A two-dimensional donor in a quarter disc: Temple and Lehmann bounds

In effective atomic units, H = −½∇² − 1/r acts in the 2D continuum region r < 5, 0 < φ < π/2, with ψ = 0 at r = 5 and ψ = 0 on the flat part of the boundary. Enclose E, the lowest level with the angular factor sin 2φ. Levels are counted within that sector.

Bounds, including intermediate ones, are rounded outwards (lower ones down, upper ones up). Gaps and percentages come from the printed numbers.

If E < ρ ≤ E₂, the second level, then (H − E)(H − ρ) ≥ 0. That gives Temple's E ≥ ⟨H⟩ − variance/(ρ − ⟨H⟩) whenever ⟨H⟩ < ρ. Removing the wall at r = 5 lowers every level, to the Coulomb level n = 2 + 3/2 = 7/2, so E₂ ≥ −1²/(2·3.5²) ≥ −0.04082. A share 0.24 of the kinetic energy holds −1/r above its level n = 5/2, −0.08/0.24. The other 0.76 sees the empty cavity, whose second level exceeds 1.416, so E₂ ≥ 0.76·1.416 − 0.08/0.24 ≥ 0.7428. The tangent 1/r ≤ (7/8)/r² + 2/7 turns the empty cavity's Bessel order 2 into 3/2. That function's second positive zero exceeds 7.725, so E₂ ≥ 7.725²/50 − 2/7 ≥ 0.9077. Rounding down, take ρ = 0.9.

The angular factor is an eigenfunction of the angular Laplacian with eigenvalue −4. Put r = 5x and write the radial function as r² f(x). On 0 < x < 1,
  Hf = [−x f″ − 5f′ − 10f]/(50x).
The measure is x⁵ dx, and f needs f(1) = 0. The first three basis functions are
  f₁ = 1 − x,  Hf₁ = −(1/10)/x + 1/5
  f₂ = x − x²,  Hf₂ = −(1/10)/x + 1/25 + (1/5)x
  f₃ = x² − x³,  Hf₃ = −6/25 + (11/50)x + (1/5)x²
i, j | ⟨fᵢ, fⱼ⟩ | ⟨fᵢ, Hfⱼ⟩ | ⟨Hfᵢ, Hfⱼ⟩
1, 1 | 1/168 | 1/700 | 7/6000
1, 2 | 1/252 | 1/840 | 99/70000
2, 2 | 1/360 | 1/900 | 1/560
1, 3 | 1/360 | 1/1008 | 41/26250
2, 3 | 1/495 | 1/1008 | 1273/630000
3, 3 | 1/660 | 23/24750 | 2951/1260000

Alone, f₁ has ⟨H⟩ = 6/25 ≈ 0.240 and variance 0.1384. Subtracting 0.1384/0.66 ≈ 0.210 gives E ≥ 0.030.
The 2×2 secular equation 125ε² − 180ε + 27 = 0 has roots 0.17010 and 1.2700 (rounded up), so E ≤ 0.17010. Lehmann's vector, which maximizes the Temple bound, is near
  f = 7f₁ − 5f₂ = 7 − 12x + 5x²,
  Hf = −(1/5)/x + 6/5 − x,
with ⟨H⟩ = 13/75 ≈ 0.17333 and variance 0.003670. Subtracting 0.003670/0.7267 ≈ 0.00505 gives E ≥ 0.16828.
The 3×3 secular equation 8750ε³ − 36750ε² + 32065ε − 4411 = 0 has roots 0.16898, 0.97684 and 3.0542 (rounded up), so E ≤ 0.16898. Lehmann's vector is near
  f = 21f₁ − 24f₂ + 7f₃ = 21 − 45x + 31x² − 7x³,
  Hf = (3/10)/x + 39/25 − (163/50)x + (7/5)x²,
with ⟨H⟩ = 7313/43275 ≈ 0.16898902 and variance 3.708e-5. Subtracting 3.708e-5/0.7310 ≈ 0.00005073 gives E ≥ 0.1689382.

More polynomials close the gap, which is given relative to Δ = E₂ − E ≈ 0.804:
functions | Ritz upper | Temple with Ritz's vector | Lehmann lower | gap/Δ | seconds
1 | 0.25 | 0.03 | 0.03 | 0.27 | 0.001
2 | 0.1701 | 0.1622 | 0.1684 | 0.0021 | 0.002
3 | 0.168971 | 0.168922 | 0.168941 | 3.7e-5 | 0.002
4 | 0.1689645 | 0.1689531 | 0.1689603 | 5.2e-6 | 0.004
6 | 0.16896384540 | 0.16896384374 | 0.16896384466 | 9.2e-10 | 0.006

The lower bound that each floor gives, with three functions (the last is min Hψ/ψ for a polynomial with one node):
floor | ρ | Lehmann
free atom | −0.04082 | no bound
shared kinetic energy | 0.7428 | 0.1689316
inverse-square tangent | 0.9077 | 0.1689414
local energy | 0.972 | 0.1689460
At ρ = 0.9, raising the lower bound from 0.168941 to 0.16896384466 closes 76% of the 3-function gap.

The sector's lowest level of H + gr² is concave in g, with slope ⟨r²⟩. Local-energy bounds put it above 0.178053 at g = 0.001, above 0.159824 at g = −0.001 and below 0.168964 at g = 0. The two chords give 9.089 ≤ ⟨r²⟩ ≤ 9.140.